The scattering parameter of the potential erfc(r) in two dimensions, |m| = 1, bounded by its Born series

In the continuum in two dimensions, H = −∇² + g v(r) (ħ = 1, mass ½), with v(r) = erfc(r). At zero energy and |m| = 1 the radial function R approaches r − a/r. How tightly do N Born terms confine a at g = −12.8 and g = 80, and what changes with |m| = 2?

Bounds are rounded outwards (lower ones down, upper ones up), as is the limit on the eigenvalues x, but coefficients in formulas go to the nearest. Percentages, except shares of μ, come from the printed numbers.

In the Born series a = m₀g − m₁g² + m₂g³ − …, each order inserts v and the zero-energy Green function min(r, s)/(2 max(r, s)) once more. Piecewise Taylor polynomials enclose these nested integrals in 0.3 s:

m₀ = ∫ r³ v dr/2 ≈ 0.09375000
m₁ ≈ 0.005450412, m₂ ≈ 0.0003732927, m₃ ≈ 0.00002641102, m₄ ≈ 1.883578×10⁻⁶, m₅ ≈ 1.346170×10⁻⁷, m₆ ≈ 9.626470×10⁻⁹

These are moments of a positive measure μ on the eigenvalues x of the Birman–Schwinger kernel K = √v (−∇²)⁻¹ √v, and a = ∫ g dμ/(1 + gx). Here Tr K ≈ 0.12500 and Tr K² ≈ 0.0056580, which exceeds each x², so 0 < x < 1/13.2. For g > −13.2, Jensen's inequality for dμ shows that 0.0937500g/(1 + 0.0581377g) is below a for repulsion and above it for attraction. For x dμ it gives a ≤ 0.0937500g − 0.00545041g²/(1 + 0.0684889g). For (1 − 13.2x)dμ, whose mean is (m₁ − 13.2m₂)/(m₀ − 13.2m₁) ≈ 0.0239834, it gives a ≥ 0.0319051g/(1 + 0.0239834g) + 0.0618449g/(1 + 5g/66). With m₀m₂ − m₁² ≈ 5.2892×10⁻⁶, m₀m₃ − m₁m₂ ≈ 4.4143×10⁻⁷ and m₁m₃ − m₂² ≈ 4.6035×10⁻⁹, the two-point Gauss rule sharpens the first formula to (0.0937500g + 0.00237391g²)/(1 + 0.0834594g + 0.000870351g²). Decimals are shown rounded, while these formulas, the Born sums and the bounds use unrounded ones. The tables use such rules for N moments, fixing nodes at the ends of the range as needed (Radau, Lobatto), and gaps are relative to a as found by direct integration.

At g = −12.8 the sector has no bound state, since 12.8 < 13.2:
N | Born sum | lower | upper | gap
1 | −1.200 | −39.7 | −1.1 | 343%
2 | −2.093 | −30.7 | −4.6 | 232%
3 | −2.876 | −26.8 | −8.4 | 164%
4 | −3.585 | −23.8 | −10.91 | 115%
5 | −4.232 | −16.6 | −11.207 | 48%
6 | −4.824 | −12.06 | −11.2379 | 7.3%
7 | −5.366 | −11.280 | −11.239288 | 0.36%
Direct integration (uncertified) gives −11.239358, so the four-term sum misses by 68% and the Gauss rule by 2.9%.

At g = 80 the series diverges, its radius being below m₀/m₁ ≈ 17.20:
N | Born sum | lower | upper | gap
1 | 7.500 | 1.06 | 7.51 | 366%
2 | −27.38 | 1.32 | 2.56 | 70%
3 | 163.7 | 1.57 | 2.12 | 31%
4 | −918.1 | 1.713 | 1.96 | 14%
5 | 5254 | 1.725 | 1.780 | 3.1%
6 | −30030 | 1.7589 | 1.775 | 0.91%
7 | 171800 | 1.7594 | 1.76179 | 0.14%
Direct integration (uncertified) gives 1.76127, so the upper bound has 80% of the slack at N = 4.

With |m| = 2, R approaches r² − a/r²:
m₀ = ∫ r⁵ v dr/4 ≈ 0.07812500
m₁ ≈ 0.001055881, m₂ ≈ 0.00002196082, m₃ ≈ 5.138816×10⁻⁷
Now Tr K ≈ 0.062500 and Tr K² ≈ 0.00081793, so 0 < x < 1/34. For g > −34, 0.0562237g/(1 + 0.00732297g) + 0.0219013g/(1 + g/34) ≤ a ≤ 0.0781250g − 0.00105588g²/(1 + 0.0207986g). At g = −12.8 that is −1.2437 ≤ a ≤ −1.2357, around the integrated −1.23916, a gap of 0.65% instead of 164%. The Gauss rule (0.0781250g + 0.00114936g²)/(1 + 0.0282271g + 0.000100399g²) gives a ≤ −1.23894. Numerically, the largest x is 1/39.89 instead of 1/13.98, and its share of μ 40% instead of 77%.

Where the rounded working above lands on a short decimal, the bound is taken one unit further out, to allow for the digits not shown.